Rydberg blockade on a 9-site fragment of the face-centred cubic lattice, at detuning Δ = 2

Among 9 atoms, the blockaded pairs are 1–2, 1–3, 1–5, 1–6, 1–7, 2–4, 2–5, 2–7, 3–6, 3–7, 3–8, 5–7, 5–9, 6–7, 6–8. No such pair may be doubly excited. In units of half the Rabi frequency, H = −Σ σˣᵢ − Δk on the allowed configurations, where k counts excited atoms and Δ = 2. Bound the lowest energy E₀.

Bounds, including those on Hψ/ψ, ⟨k⟩ and the cliques' levels, are rounded outwards (lower ones down, upper ones up). Widths come from the printed bounds.

Keeping the blockade only inside the cliques {1,2,5,7}, {3,6,8}, {4}, {9} enlarges the space, which can only lower the energy. Each clique is then a superatom whose drive grows as √size, with lowest level −(2 + √(4 + 4×4))/2 > −3.237, −(2 + √(4 + 4×3))/2 = −3 and −(2 + √(4 + 4×1))/2 > −2.415, so E₀ ≥ −3.237 − 3 − 2×2.415 = −11.067.

Off-diagonal elements are ≤ 0, so E₀ ≥ min Hψ/ψ for any ψ > 0 (Barta). The N(k) configurations with k excitations leave at most F(k) atoms free to be excited. Take ψ = 1.15ᵏ. Then Hψ/ψ (last column) is lowest for an excited set that leaves the most free:
k | N | such a set | its free atoms | F | −k/1.15 − 2k − 1.15F ≥
0 | 1 | {} | {1…9} | 9 | −10.35
1 | 9 | {4} | {1,3,5…9} | 7 | −10.92
2 | 21 | {4,9} | {1,3,6,7,8} | 5 | −11.49
3 | 15 | {4,8,9} | {1,7} | 2 | −10.91
4 | 2 | {1,4,8,9} | {} | 0 | −11.48
So this ψ gives E₀ ≥ −11.49. From above, ψ = 2.4ᵏ weights the rows by N×5.76ᵏ ≈ 1, 51.8, 697, 2867, 2202. The unrounded weights give ⟨k⟩ ≥ 3.240, so E₀ ≤ −(2 + 2/2.4)⟨k⟩ ≤ −9.18.

Now let ψ be any function of k. Barta gives E₀ ≥ −11.21 if every ratio r(k) = ψ(k+1)/ψ(k) has F(k)r(k) ≤ 11.21 − 2k − k/r(k−1). Rounding each down:
  r(0) = 11.21/9 → 1.245
  r(1) = (11.21 − 2 − 1/1.245)/7 → 1.2
  r(2) = (11.21 − 4 − 2/1.2)/5 → 1.108
  r(3) = (11.21 − 6 − 3/1.108)/2 → 1.251
and finally 11.21 − 8 − 4/1.251 ≈ 0.013 ≥ 0. This is a tridiagonal eigenproblem with squared off-diagonals (k+1)F(k) = 9, 14, 15, 8. Rayleigh's upper bound replaces F(k) by its mean (k+1)N(k+1)/N(k), giving 9, 2²×21/9 ≈ 9.33, 3²×15/21 ≈ 6.43, 4²×2/15 ≈ 2.13.

Or each excited atom brings its own factor:
atoms | neighbours | factor | true occupation ≈
4, 9 | 4: {2} | 1.98 | 0.84
8 | 8: {3,6} | 1.79 | 0.83
2, 5 | 2: {1,4,5,7} | 0.53 | 0.005
3, 6 | 3: {1,6,7,8} | 0.51 | 0.01
1, 7 | 1: {2,3,5,6,7} | 1.27 | 0.38
Of the 48 configurations, none is worse than the first of these three:
  none excited, all free: −2×1.27 − 2×0.53 − 2×0.51 − 2×1.98 − 1.79 ≥ −10.370
  {4} excited, {1,3,5…9} free: −2 − 1/1.98 − 2×1.27 − 2×0.51 − 0.53 − 1.79 − 1.98 ≥ −10.366
  {4,9} excited, {1,3,6,7,8} free: −4 − 2/1.98 − 2×1.27 − 2×0.51 − 1.79 ≥ −10.361
So E₀ ≥ −10.370, against −11.49 with one factor.

Barta's and Rayleigh's bounds, each optimized separately, with parameters counted after symmetry and widths relative to the 2.0222 that driving provably gains below −8:
  ψ(k), from the two tridiagonal eigenvalues (4 parameters): [−11.2048, −9.3075], 94%
  a factor per excited atom (5 parameters): [−10.3586, −10.0187], 17%
  × a function of k (8 parameters): [−10.1228, −10.0202], 5.1%
  × a factor per free atom (11 parameters): [−10.0344, −10.0220], 0.61%
  × second-neighbour pair factors (12 parameters): [−10.0334, −10.0220], 0.56%
  eigenvector (all 48 configurations): [−10.0223, −10.0222]

Eigenvectors also give E₀ ≥ −9.2172 at Δ = 1.75 and −10.8565 at 2.25. By concavity in Δ, the ground state's ⟨k⟩ lies between 4(10.0222 − 9.2172) = 3.22 and 4(10.8565 − 10.0222) = 3.3372. So a measurement finds one of the 2 maximum independent sets with probability ≥ ⟨k⟩ − 3 ≥ 0.22 (numerically 0.46).